Eight bosons on Haldane's sphere at 2l = 14 with Coulomb repulsion

N = 8 bosons share the 15 orbitals of one Landau level on a sphere, a finite shell with l = 7. That is the value 2l = 2 N − 2 of Laughlin's ν = 1/2 state. With n_m the number of pairs of angular momentum 2l − m (m even), and Haldane's pseudopotentials V_m as coefficients,
H = 0.9446 n₀ + 0.367 n₂ + 0.278 n₄ + 0.239 n₆ + 0.2176 n₈ + 0.2052 n₁₀ + 0.1983 n₁₂ + 0.1955 n₁₄.
These are the rounded values for 1/r (in units of e²/εℓ) in the n = 0 Landau level, with r the chord in magnetic lengths ℓ and radius √7. There is no neutralizing background. Bound the ground-state energy E.

Bounds are rounded outwards (lower ones down, upper ones up), and the certificate's constant down. Gaps come from the printed numbers.

The 8 numbers n_m ≥ 0 sum to 28. Spread evenly over the pair states they give 12.211, the mean energy of all 319,770 states. The occupations 100030000030001 of the L_z orbitals give E ≤ 9.869. An unrestricted condensate (0.2 s) gives E ≤ 10.730. The best vector in 8,512 occupation states (0.2 s) gives E ≤ 7.927. Gaps to the best upper bound are given as shares of the 4.284 gained below that mean.

Minimizing ⟨H⟩ over mean n_m, under conditions that every state obeys, bounds E from below. The rank-k density multipole has the square G_k = 8 + 2 Σ R_k(m) n_m ≥ 0, where the 6j symbol in R_k(m) = 15(−1)^m{7 7 14−m; 7 7 k} makes it a polynomial in x = (14 − m)(15 − m)/112 − 1: R₁ = x, R₂ = (336 x² + 3 x − 112)/221.
With G₁ alone, the minimum 7.381 has n₄ = 336/19 and n₆ = 196/19, where R₁ ≈ −0.018, −0.357 and G₁ = 0. Dually, with rounded multipliers, every V_m ≥ 0.2800 + 0.1149 R₁, and Σ R_k n_m ≥ −4, so E ≥ 28·0.2800 − 4·0.1149 ≥ 7.380.
With G₁ and G₂ alone, the minimum 7.791 has n₂ ≈ 5.54, n₄ ≈ 16.59 and n₁₄ ≈ 5.88, where R₂ ≈ −0.267, −0.507, 1.000 and G₁ = G₂ = 0. Dually, again with rounded multipliers, every V_m ≥ 0.3129 + 0.1801 R₁ + 0.0627 R₂, so E ≥ 28·0.3129 − 4·0.2428 ≥ 7.790.
With G₁, …, G₃ alone, the minimum 7.873 has n₂ ≈ 8.04, n₄ ≈ 11.04, n₈ ≈ 1.84 and n₁₀ ≈ 7.08, where R₃ ≈ −0.461, 0.004, 0.345, −0.137 and G₁ = G₂ = G₃ = 0.
Each row gives the bound, and the multipole that its minimum violates most, both from unrounded n_m.
conditions | E ≥ | gap | worst multipole | time
G_k, k ≤ 1 | 7.381 | 13% | G₂ = −16 | <1 ms
G_k, k ≤ 2 | 7.791 | 3.2% | G₃ = −8.7 | <1 ms
G_k, k ≤ 3 | 7.873 | 1.3% | all ≥ 0 | <1 ms
Onsager's choice, subtracting the potential's own multipole expansion, gives 6.861 (gap 25%).

A rounded certificate for the full linear program subtracts
0.0963 G₁ + 0.0419 G₂ + 0.011 G₃
from H, leaving the constant −1.19360 and pair energies ≥ 0.32379. So E ≥ 28·0.32379 − 1.19360 ≥ 7.872. The best trial state's excess of 0.055 over that sits, by unrounded values, in G₃ (47%), G₂ (35%), n₆ (11%) and n₁₂ (4%), with the other 3% in smaller terms. The unrounded certificate, which isn't printed, proves the stronger 7.873.

In all, 7.873 ≤ E ≤ 7.927, with the lower bound from the unrounded certificate.

The mean n_m at each optimum, and the structure factor from all the unrounded n_m (uncertified):
m | x | spread evenly | linear program | best trial
0 | 0.88 | 6.77 | 0 | 0.0009
2 | 0.39 | 5.83 | 8.04 | 9.86
4 | −0.02 | 4.90 | 11.04 | 5.38
6 | −0.36 | 3.97 | 0 | 4.75
8 | −0.63 | 3.03 | 1.84 | 3.72
10 | −0.82 | 2.10 | 7.08 | 2.60
12 | −0.95 | 1.17 | 0 | 1.41
14 | −1.00 | 0.23 | 0 | 0.28
G_k/8 for k = 1, …, 12, linear program: 0, 0, 0, 1.18, 2.37, 0.21, 1.53, 2.09, 1.80, 2.33, 0.90, 0.95.
Best trial: 0.00, 0.06, 0.29, 0.81, 1.42, 1.74, 1.76, 1.64, 1.54, 1.51, 1.51, 1.53.

Adding ⟨H⟩ ≤ 7.927 and extremizing each quantity proves that every ground state has ⟨n₀⟩ ≤ 0.14, 7.42 ≤ ⟨n₂⟩ ≤ 10.49, ⟨G₇⟩ ≤ 22.17 and G₁ ≤ 0.556. As L(L + 1) = 56 G₁, its angular momentum is L ≤ 5, out of a possible 56.